Enclosing the natural occupation numbers of InH₃

InH₃ is trigonal planar, in the yz plane with one bond along z. It has In–H = 1.74 Å. Ĥ is the Coulomb Hamiltonian of 6 electrons (18 more are frozen) in 11 orbitals: 3a₁′² 3e′⁴ of Hartree–Fock (RHF) in def2-TZVP (whose core potential replaces a further 28 electrons, not counted in the labels), and the span of their 8 most occupied MP2 natural virtuals. Its rounded integrals define a finite-basis problem, not the continuum one. Energies are in mEh, with totals counted from E(RHF) = −190.914 Eh. The Fock levels are 3a₁′ −559, 3e′ −405, 2a₂″ 237, 4a₁′ 326, 4e′ 452, 5e′ 607 and 2e″ 654. Percentages are uncertified weights of vectors in excitations i → a of the RHF determinant (only the largest are listed).

ψ is the lowest of 2361 ¹A₁ states (in C₂v), and n₁ ≥ … ≥ n₁₁ are the eigenvalues of its spin-summed one-electron density matrix. Given sharp floors L under its energy and β under the next level, bound them from the energies E and occupations of trial states φ: configuration interaction truncated by excitation rank. Bounds are rounded outwards. Widths are taken from the printed bounds; other table entries, intermediate steps and diagnostics use unrounded values.

As an exception, sums of occupations come from their rounded bounds. The margin (±) from Weyl's inequality is rounded up.

The second ¹A₁ level (75% 3e′ → 4a₁′), rounded down, is β = 427. A verified Cholesky factorization of Ĥ − β plus a rank-one term proves that only ψ lies below it (this step needs the whole matrix, and is not timed below). A converged Temple bound gives L ≈ −63.376. By Eckart, the angle between φ and ψ has sin²θ ≤ (E − L)/(β − L). Half of any orbital's occupation is a probability, sin²α, and no measurement separates two states by more than their angle, so α moves by at most θ. By min–max this holds for each n_k.

CISD lies 2.2806 above L, so θ ≤ arcsin √(2.2806/490.376) ≈ 0.06825. Its n₄ = 0.0332 has α = 0.1292, so ψ's lies between 2 sin²(0.1292 − θ) and 2 sin²(0.1292 + θ), in [0.007, 0.077]. Its n₃ = 1.9651 has α = 1.4384, so ψ's lies between 2 sin²(1.4384 − θ) and 2 sin²(1.4384 + θ), in [1.920, 1.992]. Weyl's inequality with the trace distance gives only n₄ = 0.0332 ± 0.137, which does not even prove it positive. The last column divides by the uncertified true n₄ = 0.0372.
φ | dimension | ms to find φ | E − L | θ ≤ | true θ (uncertified) | n₃ of φ | of ψ | n₄ of φ | of ψ | width/n₄
RHF | 1 | <0.1 | 63.4 | 0.368 | 0.23 | 2 | [1.741, 2] | 0 | [0, 0.259] | 7.0
CISD | 98 | 0.6 | 2.28 | 0.0683 | 0.034 | 1.9651 | [1.920, 1.992] | 0.0332 | [0.007, 0.077] | 1.9
CISDT | 452 | 10 | 1.80 | 0.0608 | 0.029 | 1.9642 | [1.924, 1.990] | 0.0343 | [0.009, 0.073] | 1.7
CISDTQ | 1275 | 190 | 0.0218 | 0.00667 | 0.0026 | 1.9611 | [1.9573, 1.9648] | 0.0372 | [0.0336, 0.0409] | 0.20
CISDTQ5 | 2043 | 750 | 0.0128 | 0.00510 | 0.0019 | 1.9611 | [1.9582, 1.9639] | 0.0372 | [0.0345, 0.0401] | 0.15

With CISDTQ5's θ ≤ 0.00510:
occupation | φ's natural orbital | in φ | α | in ψ
n₁ | 100% 3a₁′ | 1.9732 | 1.4547 | [1.9707, 1.9755]
n₂, n₃ | 100% 3e′ | 1.9611 | 1.4308 | [1.9582, 1.9639]
n₄ | 100% 4a₁′ | 0.0372 | 0.1368 | [0.0345, 0.0401]
n₅, n₆ | 100% 4e′ | 0.0173 | 0.0931 | [0.0154, 0.0193]
n₇ | 100% 2a₂″ | 0.0114 | 0.0755 | [0.0098, 0.0130]
n₈, n₉ | 100% 2e″ | 0.0063 | 0.0563 | [0.0052, 0.0076]
n₁₀, n₁₁ | 100% 5e′ | 0.0044 | 0.0470 | [0.0035, 0.0055]

The weak occupations, from n₄ on, add up to [0.092, 0.118], while 6 less the others gives [0.096, 0.113]. Between 0.02 and 1.98, a common rule for choosing active orbitals, lie n₁ to n₄, and provably no others. Lowering L by 0.1 would widen n₄ to [0.029, 0.046], by 1 to [0.016, 0.066] and by 10 to [0, 0.152].

Varying In–H, with new orbitals, CISDTQ5 gives:
In–H | E − L | β − L | θ ≤ | n₃ of φ | of ψ | n₄ of φ | of ψ
1.50 Å | 0.00668 | 626 | 0.00327 | 1.9715 (3e′) | [1.9699, 1.9731] | 0.0193 (4a₁′) | [0.0180, 0.0206]
1.74 Å | 0.0128 | 490 | 0.00510 | 1.9611 (3e′) | [1.9582, 1.9639] | 0.0372 (4a₁′) | [0.0345, 0.0401]
2.00 Å | 0.0291 | 350 | 0.00912 | 1.9387 (3e′) | [1.932, 1.945] | 0.0740 (4a₁′) | [0.067, 0.082]
2.30 Å | 0.0783 | 216 | 0.0191 | 1.8846 (3e′) | [1.866, 1.902] | 0.1611 (4a₁′) | [0.141, 0.183]

So n₄ rises at each step from 1.50 Å to 2.30 Å.